Delsarte–Yudin bounds for 21 particles on the sphere S² with the long-range repulsion −r

N = 21 classical particles lie on the unit sphere in ℝ³, and r is the chord between two. The energy E sums −r over all 210 pairs, and E₀ is its minimum.

Bounds are rounded outwards (lower ones down, upper ones up). Gaps come from the printed bounds, and shares of the gap are rounded so that they add up.

With t = x·y = 1 − r²/2, a pair has f(t) = −(2 − 2t)^(1/2). The zonal polynomials of S² are P₁ = t, P₂ = (3t² − 1)/2, P₃ = (5t³ − 3t)/2, P₄ = (35t⁴ − 30t² + 3)/8, P₅ = (63t⁵ − 70t³ + 15t)/8, P₆ = (231t⁶ − 315t⁴ + 105t² − 5)/16, P₇ = (429t⁷ − 693t⁵ + 315t³ − 35t)/16, … By the addition theorem, each structure factor S_k = 1 + (2/21) Σ_pairs P_k(t) is a sum of squares. For h = Σ c_k P_k,
E = 220.5 c₀ − 10.5 h(1) + Σ_pairs (f − h) + 10.5 Σ_(k≥1) c_k S_k,
so E₀ ≥ 220.5 c₀ − 10.5 h(1) if h ≤ f and c₁, c₂, … ≥ 0.

Where should h touch f? The uniform moments are ⟨t^j⟩ = 0, 1/3, 0, 1/5, 0, 1/7, 0, 1/9, … If S₁ to S_m vanished, a particle's 20 partners would have Σ t^j = 21⟨t^j⟩ − 1 = −1, 6, −1, 16/5, −1, 2, −1, 4/3, … up to j = m. Rule m, the Gauss or Radau quadrature for these sums, puts w partners at each root t of a polynomial. As f's derivatives are nonnegative, its Hermite interpolant there is an h ≤ f. Each has c_k ≥ 0, and proves E₀ ≥ 10.5 Σ w f. The last column is the rule's own 1 + Σ w P_(m+1)(t), which no real configuration can make negative. All entries are calculated from the unrounded t and w.
m | polynomial | t (w) | f(t) | lower bound | S_(m+1)
1 | 20t + 1 | −1/20 (20) | −1.449 | −304.4 | −8.9
2 | (t + 1)(19t − 5) | −1 (4.96), 5/19 (15.04) | −2.000, −1.214 | −295.86 | −9.2
3 | 17t² + 2t − 5 | −0.604 (9.84), 0.487 (10.16) | −1.791, −1.013 | −293.16 | −5.8
4 | (t + 1)(25t² − 6t − 5) | −1 (2.15), −0.343 (9.99), 0.583 (7.86) | −2.000, −1.639, −0.9132 | −292.473 | −5.3
5 | 20t³ + 5t² − 10t − 1 | −0.798 (5.23), −0.097 (8.55), 0.645 (6.21) | −1.896, −1.481, −0.8424 | −292.2102 | −2.9
6 | (t + 1)(105t³ − 5t² − 45t + 1) | −1 (1.09), −0.642 (5.88), 0.022 (7.48), 0.668 (5.55) | −2.000, −1.812, −1.398, −0.8150 | −292.1508 | −0.82
7 | 175t⁴ + 140t³ − 90t² − 60t + 3 | −0.938 (1.9), −0.580 (5.53), 0.047 (7.13), 0.671 (5.45) | −1.969, −1.778, −1.381, −0.8111 | −292.1453 | 4.9
At m = 8, the rule has a root outside (−1, 1). Rule 7 has S₉ = 4.2, S₁₀ = −3.0, S₁₁ = 0.75, S₁₂ = 0.45, S₁₃ = 0.55.

For an explicit h of degree 7, round the nodes to −0.95, −0.95, −0.6, −0.6, 0.05, 0.05, 0.65, 0.65 (doubled where h is tangent). Calculated unrounded and shown to 6 decimals, f's divided differences are
order 0: −1.974842, −1.974842, −1.788854, −1.788854, −1.378405, −1.378405, −0.83666, −0.83666
order 1: 0.50637, 0.531393, 0.559017, 0.631461, 0.725476, 0.902908, 1.195229
order 2: 0.071494, 0.078927, 0.111452, 0.144639, 0.29572, 0.487201
order 3: 0.021238, 0.032525, 0.051057, 0.120864, 0.319135
order 4: 0.011287, 0.018532, 0.055846, 0.158617
order 5: 0.007245, 0.023321, 0.082217
order 6: 0.010047, 0.03681
order 7: 0.016727
h = −1.974842 + 0.50637(t + 0.95) + 0.071494(t + 0.95)² + 0.021238(t + 0.95)²(t + 0.6) + 0.011287(t + 0.95)²(t + 0.6)² + 0.007245(t + 0.95)²(t + 0.6)²(t − 0.05) + 0.010047(t + 0.95)²(t + 0.6)²(t − 0.05)² + 0.016727(t + 0.95)²(t + 0.6)²(t − 0.05)²(t − 0.65)
= −1.414218 + 0.707281t + 0.175493t² + 0.082226t³ + 0.054476t⁴ + 0.058881t⁵ + 0.049355t⁶ + 0.016727t⁷
= −1.337775 + 0.787427 P₁ + 0.171627 P₂ + 0.066156 P₃ + 0.027835 P₄ + 0.010908 P₅ + 0.003419 P₆ + 0.000624 P₇.
Here f − h = (t + 0.95)²(t + 0.6)²(t − 0.05)²(t − 0.65)² f⁽⁸⁾(ξ)/40320 ≥ 0, h(1) = −0.26978 and E₀ ≥ −292.147.

Rule 7 violates S₁₀ ≥ 0. Linear programs go further, with h ≤ f proved in interval arithmetic.
degree | k > 7 held at S_k ≈ 0 | nearest shells t (w) with w ≥ 0.01, uncertified | lower bound | next S_k ≤ −0.002 (k ≤ 24) | seconds
10 | 10 | −0.519 (4.32), 0.055 (6.95), 0.672 (5.43) | −292.1447 | S₁₁ = −2.6 | 0.06
11 | 10, 11 | −0.269 (2.22), 0.078 (6.16), 0.673 (5.39) | −292.1437 | S₁₂ = −1.5 | 0.07
12 | 10, 11, 12 | −0.127 (3.2), 0.113 (4.72), 0.673 (5.36) | −292.1432 | S₁₃ = −0.75 | 0.07
13 | 10, 11, 12, 13 | −0.076 (4.02), 0.137 (3.71), 0.673 (5.35) | −292.1430 | S₂₀ = −0.31 | 0.08
24 | 10, 11, 12, 13, 19, 20 | −0.072 (4.05), 0.138 (3.64), 0.673 (5.35) | −292.1430 | – | 0.1

The best of 1000 numerical descents has, numerically, the point group C2v, 9 kinds of site and the Delaunay coordinations 4 (×1), 5 (×10), 6 (×10), with t from −0.999 to 0.716. Its verified energy gives −292.1430 ≤ E₀ ≤ −292.1256. Random positions average −280.00, so the correlation energy (the amount that the upper bound saves) is 12.13. Relative to the correlation energy, the gap is 101% at degree 1, 31% at 2, 8.5% at 3, 2.9% at 4, 0.70% at 5, 0.21% at 6, 0.16% at 7, 0.16% at 10, 0.15% at 11, 0.15% at 12, 0.14% at 13 and 0.14% at 24.

Of the remaining gap of 0.0174, Σ (f − h) supplies 26.1% (all shares are uncertified, and from unrounded values). Here the trial's pairs are assigned to the relaxed optimum's nearest shell in t:
r | partners, relaxed | partners, trial | share of gap
0.808 | 5.35 | 5.43 | 23.5%
1.313 | 3.64 | 3.52 | 2.4%
1.464 | 4.05 | 4.38 | 0.1%
1.653 | 0.095 | 0.57 | under 0.1%
1.780 | 3.66 | 2.48 | under 0.1%
1.865 | 2.10 | 2.67 | 0.1%
1.991 | 0.88 | 0.57 | under 0.1%
2.000 | 0.22 | 0.38 | under 0.1%
The S_k supply 73.9%, with 4.3% from those that the next table leaves out. Forbidding P_k at degree 24 adds the last column to the relative gap. A 0 means zero within the solvers' tolerance.
k | c_k | relaxed S_k | trial S_k | share of gap | loss
1 | 0.788 | 0 | 5.9×10⁻¹⁰ | under 0.1% | 805%
2 | 0.173 | 0 | 2.5×10⁻⁶ | under 0.1% | 86%
4 | 0.0291 | 0 | 0.010 | 18.5% | 6.7%
5 | 0.0119 | 0 | 0.013 | 9.7% | 2.1%
6 | 0.00402 | 0 | 0.0054 | 1.3% | 0.46%
7 | 0.000868 | 0 | 0.62 | 32.7% | 0.035%
8 | 0 | 5.7 | 4.9 | 0% | 0
9 | 0 | 1.5 | 0.71 | 0% | 0
10 | 0.000141 | 0 | 0.87 | 7.4% | 0.0099%

No slack term can exceed the gap, so a ground state has every r ≥ 0.46 (by interval bounds on the last f − h; the trial's least is 0.753) and S₁ ≤ 0.0174/(10.5c₁) ≤ 0.0022, or |Σx| ≤ 0.22.